Two coupled potential curves

(a) A particle on the line with two internal states has H = −d²/dx² + [[V₁, C], [C, V₂]] (ħ²/2m = 1), with V₁ = 4x² + x, V₂ = x² − 4x + 4 and C = 1. Enclose its lowest energy E₀.
(b) As in (a), with C = 5.

Bounds are rounded outwards (lower ones down, upper ones up). Gaps and percentages come from the rounded numbers as printed.

(a) Each channel obeys −d²/dx² ≥ W′ − W² with a W of its own. So with Uᵢ = Vᵢ + Wᵢ′ − Wᵢ², H ≥ E if U₁ > E and (U₁ − E)(U₂ − E) ≥ C² everywhere.

The uncoupled oscillators' W₁ = 2x + 1/4 and W₂ = x − 2 give the constants 31/16 and 1, so E₀ ≥ 47/32 − √((15/32)² + 1) = 47/32 − √1249/32 > 0.364.

Take W₁ = 3x/2 and W₂ = 5x/6 − 5/3, and E = 7/10. Then
  U₁ − E = 7x²/4 + x + 4/5 = (7/4)(x + 2/7)² + 23/35
  U₂ − E = 11x²/36 − 11x/9 + 61/45
  (U₁ − E)(U₂ − E) − C² = 77x⁴/144 − 11x³/6 + 251x²/180 + 17x/45 + 19/225 = (77/144)(x² − 12x/7 − 1/5)² + (31/840)(x + 14/93)² + 20831/334800
so E₀ ≥ 7/10 = 0.7.

Upper bound. Put exp(−a(x − bᵢ)²/2) in channel i, with overlap exp(−a(b₁ − b₂)²/4). For a = 1, b₁ = 1/2 and b₂ = 2, the channels' energies are 1/2 + 2 + 3/2 = 4 and 1/2 + 1/2 = 1, and their coupling is e^(−9/16). So E₀ ≤ 5/2 − √((3/2)² + e^(−9/8)) < 0.896.

So 0.700 ≤ E₀ ≤ 0.896, a gap of 17% of the height above the lower adiabatic curve's minimum (1.15). Numerically (uncertified) E₀ ≈ 0.8747. On the same scale the lower bounds 0.364 and 0.700 miss it by 44% and 15%, and the upper by 1.9%.

(b) The uncoupled oscillators' W₁ = 2x + 1/4 and W₂ = x − 2 give the constants 31/16 and 1, so E₀ ≥ 47/32 − √((15/32)² + 25) > −3.554.

Take W₁ = W₂ = x/2, and E = −3. Then
  U₁ − E = 15x²/4 + x + 7/2 = (1/14)(x + 7)² + 103x²/28
  U₂ − E = 3x²/4 − 4x + 15/2
  (U₁ − E)(U₂ − E) − C² = 45x⁴/16 − 57x³/4 + 107x²/4 − 13x/2 + 5/4 = (45/16)x²(x − 38/15)² + (169/20)(x − 5/13)² + x²/4
so E₀ ≥ −3.

Take W₁ = 17x/10 − 1/4 and W₂ = 3x/5 − 2/5, and E = −11/5. Then
  U₁ − E = 111x²/100 + 37x/20 + 307/80 = (111/100)(x + 5/6)² + 46/15
  U₂ − E = 16x²/25 − 88x/25 + 166/25
  (U₁ − E)(U₂ − E) − C² = 444x⁴/625 − 1702x³/625 + 4143x²/1250 − 153x/125 + 481/1000 = (x − 1/4)²[(444/625)(x − 5/3)² + 3482/31125] + (33/41500)(x − 21)²
so E₀ ≥ −11/5 = −2.2.

For a = 4/3, b₁ = 1/6 and b₂ = 2/3, the channels' energies are 2/3 + 3/2 + 5/18 = 22/9 and 2/3 + 3/8 + 16/9 = 203/72, and their coupling is 5e^(−1/12). So E₀ ≤ 379/144 − √((3/16)² + 25e^(−1/6)) < −1.972.

So −2.200 ≤ E₀ ≤ −1.972, a gap of 17% of the height above the lower adiabatic curve's minimum (1.37). Numerically (uncertified) E₀ ≈ −2.0445. On the same scale the lower bounds −3.554, −3.000 and −2.200 miss it by 110%, 70% and 11%, and the upper by 5.3%.